Klein–Gordon levels of a spinless particle in the cut-off Coulomb potential, from both sides

In the continuum in two dimensions (ħ = c = 1, unit mass), (E − V)²ψ = (1 − ∇²)ψ with V = −2/(r + 0.2). Bound the lowest positive E for |m| = 2, |m| = 3 and |m| = 4. Errors are relative to the binding energy 1 − E.

Bounds are rounded outwards (lower ones down, upper ones up). Errors come from the printed numbers.

In each sector, and for any φ(r), completing a square gives 1 − ∇² ≥ M = 1 + φ′ + (2|m| + 1)φ/r − φ². A solution needs (E − V)² ≥ M somewhere, and V ≤ 0, so E ≥ inf L with L = V + √M. From above, a trial energy E < 1 is at or above the level once ⟨(E − V)²⟩ ≥ 1 + ⟨p²⟩ in some state, so any reduced radial function u gives E ≤ ⟨V⟩ + √(1 + ⟨p²⟩ − ⟨V²⟩ + ⟨V⟩²). From a simple start, and with coefficients from convex optimization, each step adds the term that does best and can be rounded and proved in interval arithmetic, with near ties going to the shorter formula. A few of the others, picked by rank, are compared with it, using unrounded and uncertified optima. The tables give L at a few radii, the lower bound's error, and the time to round and prove it. Errors are measured from the middle of a validated node count's interval.

Take |m| = 2.
1. With φ = 1.674 − 0.93r/(1 + r), M = 8.37/r − 1.802276 − 5.58/(1 + r) + 3.11364r/(1 + r) + 0.93r/(1 + r)² − 0.8649r²/(1 + r)² and L ≥ 0.64614, tightest at r ≈ 3.1.
2. Adding r e^(−2r) removes 65% of the error. That gain would be 98% as large with e^(−r) and 44% with 1/(0.5 + r). With φ = 1.646 − 0.8932r/(1 + r) + 0.076r e^(−2r), M = 8.23/r − 1.709316 − 5.3592/(1 + r) + 2.9404144r/(1 + r) + 0.8932r/(1 + r)² − 0.79780624r²/(1 + r)² + 0.456e^(−2r) − 0.402192r e^(−2r) + 0.1357664r²e^(−2r)/(1 + r) − 0.005776r²e^(−4r) and L ≥ 0.64663, tightest at r ≈ 1.1 and 3.7.
3. Adding r/√(0.01 + r²) removes 45% of the error. That gain would be 67% as large with r/(0.01 + r²) and 29% with 1/(2 + r). With φ = 0.03 − 0.893r/(1 + r) + 0.103r e^(−2r) + 1.6162r/√(0.01 + r²), φ′ + 5φ/r = 0.15/r − 0.893(6 + 5r)/(1 + r)² + 0.206(3 − r)e^(−2r) + 32.324(3 + 250r²)/(1 + 100r²)^(3/2) and L ≥ 0.64675, tightest at r ≈ 0.72, 1.9 and 4.1.
4. Adding r e^(−10r) removes 41% of the error. That gain would be 83% as large with r/(0.25 + r²) and 16% with r/(25 + r²). With φ = 0.13 − 0.894r/(1 + r) + 0.0922r e^(−2r) + 1.51673r/√(0.01 + r²) − 3.7r e^(−10r), φ′ + 5φ/r = 0.65/r − 0.894(6 + 5r)/(1 + r)² + 0.1844(3 − r)e^(−2r) + 30.3346(3 + 250r²)/(1 + 100r²)^(3/2) + 7.4(5r − 3)e^(−10r) and L ≥ 0.64681, tightest at r ≈ 0.97, 1.8 and 3.9.
A node count gives 0.6468966 < E < 0.6468967.
step | L(0.7) | L(1.5) | L(2.6) | L(4.2) | L(7) | error | time
1 | 0.64714 | 0.64719 | 0.64628 | 0.64663 | 0.64953 | 0.21% | 80 ms
2 | 0.64826 | 0.64666 | 0.64668 | 0.64666 | 0.64755 | 0.076% | 0.2 s
3 | 0.64678 | 0.64686 | 0.64681 | 0.64676 | 0.64746 | 0.042% | 0.3 s
4 | 0.647455 | 0.646833 | 0.646861 | 0.646821 | 0.647636 | 0.025% | 0.5 s
u = r^(5/2) e^(−r) has ⟨p²⟩ = 1, ⟨V⟩ ≈ −0.72903 and ⟨V²⟩ ≈ 0.63243, so the root is about 1.37806 and E ≤ 0.6491 (0.62%). u = r^2.15 e^(−0.856r) has ⟨p²⟩ ≈ 0.996604, ⟨V⟩ ≈ −0.723740 and ⟨V²⟩ ≈ 0.641116, so the root is about 1.370871 and E ≤ 0.64714 (0.069%). The Schrödinger level, near 0.7208 with its rest mass, is too high by about 21%.

Take |m| = 3. As V ≥ −2/r, N = ½ + √(9 − 4) ≈ 2.73607 gives E ≥ N/√(N² + 4) ≥ 0.807 (12%).
1. With φ = 0.87, M = 6.09/r + 0.2431 and L ≥ 0.493, tightest at r ≈ 0.25 and ∞.
2. Adding 1/(1 + r) removes 99.8% of the error. That gain would be about as large with r/(0.2 + r). With φ = 0.547 + 0.672/(1 + r), M = 3.829/r + 0.700791 + 4.704/(r(1 + r)) − 0.735168/(1 + r) − 1.123584/(1 + r)² and L ≥ 0.82761, tightest at r ≈ 5.6.
3. Adding 1/(0.2 + r) removes 95% of the error. That gain would be 99% as large with e^(−r). With φ = 0.5594 + 0.376/(1 + r) + 0.18343/(0.2 + r), M = 3.9158/r + 0.68707164 + 1.28401/(r(0.2 + r)) − 0.205221484/(0.2 + r) + 2.632/(r(1 + r)) − 0.4206688/(1 + r) − 0.2170765649/(0.2 + r)² − 0.13793936/((1 + r)(0.2 + r)) − 0.517376/(1 + r)² and L ≥ 0.828203, tightest at r ≈ 2.7 and 6.7.
A node count gives 0.82823182 < E < 0.82823184.
step | L(2) | L(3.7) | L(5.7) | L(8.4) | L(10) | error | time
1 | 0.904 | 0.862 | 0.806 | 0.751 | 0.727 | 195% | 30 ms
2 | 0.83142 | 0.82840 | 0.82762 | 0.82823 | 0.82878 | 0.36% | 80 ms
3 | 0.828355 | 0.828219 | 0.828207 | 0.828212 | 0.828233 | 0.017% | 0.2 s
u = r^(7/2) e^(−0.65r) has ⟨p²⟩ = 0.4225, ⟨V⟩ ≈ −0.356120 and ⟨V²⟩ ≈ 0.145681, so the root is about 1.184753 and E ≤ 0.82864 (0.24%). u = r^3.1 e^(−0.575r) has ⟨p²⟩ ≈ 0.42251086, ⟨V⟩ ≈ −0.35539932 and ⟨V²⟩ ≈ 0.14782359, so the root is about 1.18363675 and E ≤ 0.8282375 (0.0033%).

Take |m| = 4. As V ≥ −2/r, N = ½ + √(16 − 4) ≈ 3.96410 gives E ≥ N/√(N² + 4) ≥ 0.8928 (5.6%).
1. With φ = 0.72, M = 6.48/r + 0.4816 and L ≥ 0.692, tightest at r ≈ 0.26 and ∞.
2. Adding r/(0.5 + r) removes over 99.99% of the error. That gain would be 99.9% as large with 1/(1 + r). With φ = 1.248 − 0.809r/(0.5 + r), M = 11.232/r − 0.557504 − 8.09/(0.5 + r) + 2.019264r/(0.5 + r) + 0.809r/(0.5 + r)² − 0.654481r²/(0.5 + r)² and L ≥ 0.898483, tightest at r ≈ 8.1.
3. Adding r/√(0.25 + r²) removes 98% of the error. That gain would be 95% as large with r/(0.25 + r²). With φ = 1.074 − 0.8135r/(0.5 + r) + 0.178459r/√(0.25 + r²), φ′ + 9φ/r = 9.666/r − 3.254(5 + 9r)/(1 + 2r)² + 0.713836(5 + 18r²)/(1 + 4r²)^(3/2) and L ≥ 0.89849917, tightest at r ≈ 5.2.
A node count gives 0.89849943 < E < 0.89849944.
step | L(4) | L(6.8) | L(9.9) | L(14) | L(20) | error | time
1 | 0.973 | 0.912 | 0.868 | 0.831 | 0.799 | 203% | 30 ms
2 | 0.898692 | 0.898488 | 0.898487 | 0.898497 | 0.898503 | 0.016% | 0.1 s
3 | 0.89850026 | 0.89849930 | 0.89849923 | 0.89849938 | 0.89850005 | 0.00026% | 0.3 s
u = r^(9/2) e^(−0.48r) has ⟨p²⟩ = 0.2304, ⟨V⟩ ≈ −0.2083494 and ⟨V²⟩ ≈ 0.0485196, so the root is about 1.1069281 and E ≤ 0.898579 (0.078%). u = r^4.15 e^(−0.442r) has ⟨p²⟩ ≈ 0.229896900, ⟨V⟩ ≈ −0.207993209 and ⟨V²⟩ ≈ 0.048831623, so the root is about 1.106492861 and E ≤ 0.89849966 (0.00022%).

Without the node counts, the best bounds above put the steps from one of these levels to the next between 0.18106 and 0.18143, and between 0.070261 and 0.070297.